Symmetry sectors of the spin-1/2 XXZ model on a graph of five sites and seven bonds

The bonds ⟨ij⟩ are 1–2, 1–3, 1–4, 2–5, 3–4, 3–5, 4–5. H = Σ J [SᵢˣSⱼˣ + SᵢʸSⱼʸ + Δ SᵢᶻSⱼᶻ], in the sector whose total Sᶻ is N below its maximum. Enclose the lowest eigenvalue E₀, and find its symmetry, for
  (a) N = 2; J = 4 on 1–2, 2–5 and 8 elsewhere; Δ = 1
  (b) N = 2; J = 4; Δ = 1
  (c) N = 2; J = 8 on 1–2, 2–5, 3–4 and 4 elsewhere; Δ = 2
  (d) N = 2; J = 4 on 3–4, 16 on 1–2, 2–5 and 8 elsewhere; Δ = 1

The distance from E₀ to the levels of any other sector is rounded down.

(a) Split the 10 states by their signs under the site swap (1 5)(3 4) and the site swap (1 5). In a sector, the amplitudes of a few configurations fix the rest, and each row below gives Hψ at one of them.

Sector (+ +), on ↓↓↑↑↑, ↓↑↓↑↑, ↓↑↑↑↓, ↑↓↓↑↑, ↑↑↓↓↑: [[2, 0, 2, 8, 0], [0, 2, 4, 2, 4], [4, 16, −8, 0, 0], [8, 4, 0, 0, 0], [0, 16, 0, 0, −4]]. Its characteristic polynomial is x⁵ + 8x⁴ − 220x³ − 1328x² + 8896x + 49920 = (x − 12)(x² − 2x − 40)(x² + 22x + 104). The factor x² + 22x + 104 first vanishes at −11 − √17 ≈ −15.12 and x² − 2x − 40 first vanishes at 1 − √41 ≈ −5.40. The lowest root is −11 − √17 ≈ −15.1231.

Sector (+ −), on ↓↑↓↑↑: one level, −6.

Sector (− +), on ↓↑↓↑↑, ↑↓↓↑↑: [[−6, 2], [4, −8]]. Each diagonal entry, less the sizes of the rest of its row, gives the start of a Gershgorin disc: −8, −12. So no level is below −12.

Sector (− −), on ↓↓↑↑↑, ↓↑↓↑↑: [[2, 0], [0, 2]]. Gershgorin's discs start at 2, 2. So no level is below 2.

So E₀ = −11 − √17 ≈ −15.1231, in sector (+ +). Every level of the other sectors is at least 3.12 higher.

(b) Split the 10 states by their signs under the site swap (1 5)(3 4) and the site swap (1 5).

Sector (+ +), on ↓↓↑↑↑, ↓↑↓↑↑, ↓↑↑↑↓, ↑↓↓↑↑, ↑↑↓↓↑: [[1, 0, 2, 4, 0], [0, 1, 2, 2, 2], [4, 8, −5, 0, 0], [4, 4, 0, −1, 0], [0, 8, 0, 0, −1]]. Its polynomial is x⁵ + 5x⁴ − 66x³ − 234x² + 513x + 1701 = (x − 7)(x − 3)(x + 3)²(x + 9). The lowest root is −9.

Sector (+ −), on ↓↑↓↑↑: one level, −3.

Sector (− +), on ↓↑↓↑↑, ↑↓↓↑↑: [[−3, 2], [4, −5]]. Its polynomial is x² + 8x + 7 = (x + 1)(x + 7). The lowest root is −7.

Sector (− −), on ↓↓↑↑↑, ↓↑↓↑↑: [[1, 0], [0, 1]]. Gershgorin's discs start at 1, 1. So no level is below 1.

So E₀ = −9, in sector (+ +). Every level of the other sectors is at least 2.00 higher.

(c) Split the 10 states by their signs under the site swap (1 5)(3 4) and the site swap (1 5).

Sector (+ +), on ↓↓↑↑↑, ↓↑↓↑↑, ↓↑↑↑↓, ↑↓↓↑↑, ↑↑↓↓↑: [[4, 0, 4, 4, 0], [0, 0, 2, 4, 2], [8, 8, −12, 0, 0], [4, 8, 0, −8, 0], [0, 8, 0, 0, 4]]. Its polynomial is x⁵ + 12x⁴ − 160x³ − 1088x² + 7424x + 4096 = (x + 16)(x⁴ − 4x³ − 96x² + 448x + 256). At x = −10 − u, x⁴ − 4x³ − 96x² + 448x + 256 is u⁴ + 44u³ + 624u² + 2832u + 176, which has no zero for u ≥ 0. The lowest root is −16.

Sector (+ −), on ↓↑↓↑↑: one level, −8.

Sector (− +), on ↓↑↓↑↑, ↑↓↓↑↑: [[−8, 4], [8, −16]]. Its polynomial is x² + 24x + 96. The lowest root is −12 − 4√3 ≈ −18.9282.

Sector (− −), on ↓↓↑↑↑, ↓↑↓↑↑: [[4, 0], [0, 0]]. Gershgorin's discs start at 4, 0. So no level is below 0.

So E₀ = −12 − 4√3 ≈ −18.9282, in sector (− +). Every level of the other sectors is at least 2.92 higher. A bound from the fully symmetric sector alone would have been false.

(d) Split the 10 states by their signs under the site swap (1 5)(3 4) and the site swap (1 5).

Sector (+ +), on ↓↓↑↑↑, ↓↑↓↑↑, ↓↑↑↑↓, ↑↓↓↑↑, ↑↑↓↓↑: [[1, 0, 8, 8, 0], [0, 1, 4, 8, 4], [16, 16, −15, 0, 0], [8, 16, 0, −7, 0], [0, 16, 0, 0, 1]]. Its polynomial is x⁵ + 19x⁴ − 406x³ − 5050x² + 19429x + 117079 = (x − 17)(x² + 6x − 71)(x² + 30x + 97). The factor x² + 30x + 97 first vanishes at −15 − 8√2 ≈ −26.31 and x² + 6x − 71 first vanishes at −3 − 4√5 ≈ −11.94. The lowest root is −15 − 8√2 ≈ −26.3137.

Sector (+ −), on ↓↑↓↑↑: one level, −3.

Sector (− +), on ↓↑↓↑↑, ↑↓↓↑↑: [[−3, 8], [16, −11]]. Its polynomial is x² + 14x − 95 = (x − 5)(x + 19). The lowest root is −19.

Sector (− −), on ↓↓↑↑↑, ↓↑↓↑↑: [[1, 0], [0, 1]]. Gershgorin's discs start at 1, 1. So no level is below 1.

So E₀ = −15 − 8√2 ≈ −26.3137, in sector (+ +). Every level of the other sectors is at least 7.31 higher.